Random isotopes in a harmonic breathing pyrochlore lattice: the zero-point energy

Atoms of mass 1 on the infinite breathing pyrochlore lattice (up and down tetrahedra share corners) have one displacement x each. A site has 3 up bonds and 3 down bonds. A bond costs ½K(x_i − x_j)², with K = 2 (up) and 1 (down). Independently, with probability 1/4, each atom has its mass multiplied by 4.
Bound the quantum ground-state energy per atom, e, with ħ = 1.

Bounds and ranges, including those in percent, are rounded outwards (lower ends down, upper ends up). Gaps and other percentages come from the printed bounds.

Let ξ = 1 or 1/4 be the factor on an atom's inverse mass, so that ξ_k = ⟨ξᵏ⟩ = 13/16, 49/64, 193/256, 769/1024, 3073/4096. With D the force-constant matrix in mass-weighted coordinates, e = ½ tr √D per atom. This is 1.44720 to 1.44724 if every ξ = 1, and 0.72360 to 0.72362 if every ξ = 1/4. It is jointly concave in the ξ's and, as a trace norm, jointly convex in their square roots. By Jensen's inequality, the uniform crystal with ξ = 13/16 gives e ≤ 1.3046, and that with ξ = 49/64 = ⟨√ξ⟩² gives e ≥ 1.2663. The latter is also the energy of two pure domains, up to rounding.

At most μ₀ = 1 mode per atom can have ω > 0. The moments μ_k = tr Dᵏ per atom are sums over closed walks on the atoms. Staying has the weight 9/m, and stepping along a bond −K/m. Using one atom j times brings a factor ξ_j:
μ₁ = 9ξ₁ = 117/16
μ₂ = 81ξ₂ + 15ξ₁² = 18411/256
μ₃ = 729ξ₃ + 405ξ₁ξ₂ − 54ξ₁³ = 1582227/2048
μ₄ = 6561ξ₄ + 4860ξ₁ξ₃ + 2481ξ₂² − 1596ξ₁²ξ₂ + 102ξ₁⁴ ≈ 8596.244
μ₅ = 59049ξ₅ + 54675ξ₁ξ₄ + 56970ξ₂ξ₃ − 14040ξ₁²ξ₃ − 15030ξ₁ξ₂² + 2520ξ₁³ξ₂ ≈ 97434.59

Now 2e sums ω over the modes, and μ_k sums ω²ᵏ. By Hölder's inequality, e ≤ ½√(μ₀μ₁) ≤ 1.3521 and e ≥ ½√(μ₁³/μ₂) ≥ 1.1658. Polynomials that are nonnegative for ω ≥ 0 and have no odd power beyond ω, summed over the modes, do better:
(ω − 1.5)²(ω − 3.5)²(ω² + 10ω + 30.25) = ω⁶ − 34.25ω⁴ + 576.4375ω² − 1312.5ω + 833.765625 ≥ 0, so 2625e ≤ 833.765625μ₀ + 576.4375μ₁ − 34.25μ₂ + μ₃, or e ≤ 1.2794.
ω(ω − 2)²(ω − 3)²(31ω³ + 310ω² + 1111ω + 1500) = 31ω⁸ − 842ω⁶ + 8623ω⁴ − 50004ω² + 54000ω ≥ 0, so 108000e ≥ 50004μ₁ − 8623μ₂ + 842μ₃ − 31μ₄, or e ≥ 1.1993.

Such polynomials with n double roots need the moments up to μ_2n, and the best roots are Gauss nodes. The moments are exact, from an expansion in the fluctuations of ξ with the listed number of terms.
n | μ_2n/μ_(2n−1) | terms | e ≥ | e ≤ | gap/upper bound | seconds from n − 1 to n
2 | 11.1 | 368 | 1.239 | 1.278 | 3.1% | 0.004
3 | 11.5 | 3036 | 1.2588 | 1.2709 | 0.95% | 0.01
4 | 11.6 | 23552 | 1.2643 | 1.2694 | 0.40% | 0.07
5 | 11.7 | 180116 | 1.26662 | 1.26881 | 0.17% | 0.6
6 | 11.8 | 1359544 | 1.26751 | 1.26865 | 0.090% | 6
In all, 1.26751 ≤ e ≤ 1.26865.

The random mixture lies 0.09% to 0.19% above two pure domains, so zero-point motion strictly favours demixing. At other probabilities, with n = 5 or the domains for the lower bound:
probability | μ₁ | μ₂ | e ≥ | e ≤ | excess over domains
0.1 | 8.325 | 86.240625 | 1.37484 (domains) | 1.37616 | at most 0.097%
0.5 | 5.625 | 48.890625 | 1.0856 | 1.0887 | 0.01% to 0.31%
0.75 | 3.9375 | 26.918 | 0.90450 (domains) | 0.90712 | at most 0.29%
0.9 | 2.925 | 14.240625 | 0.79596 (domains) | 0.79752 | at most 0.20%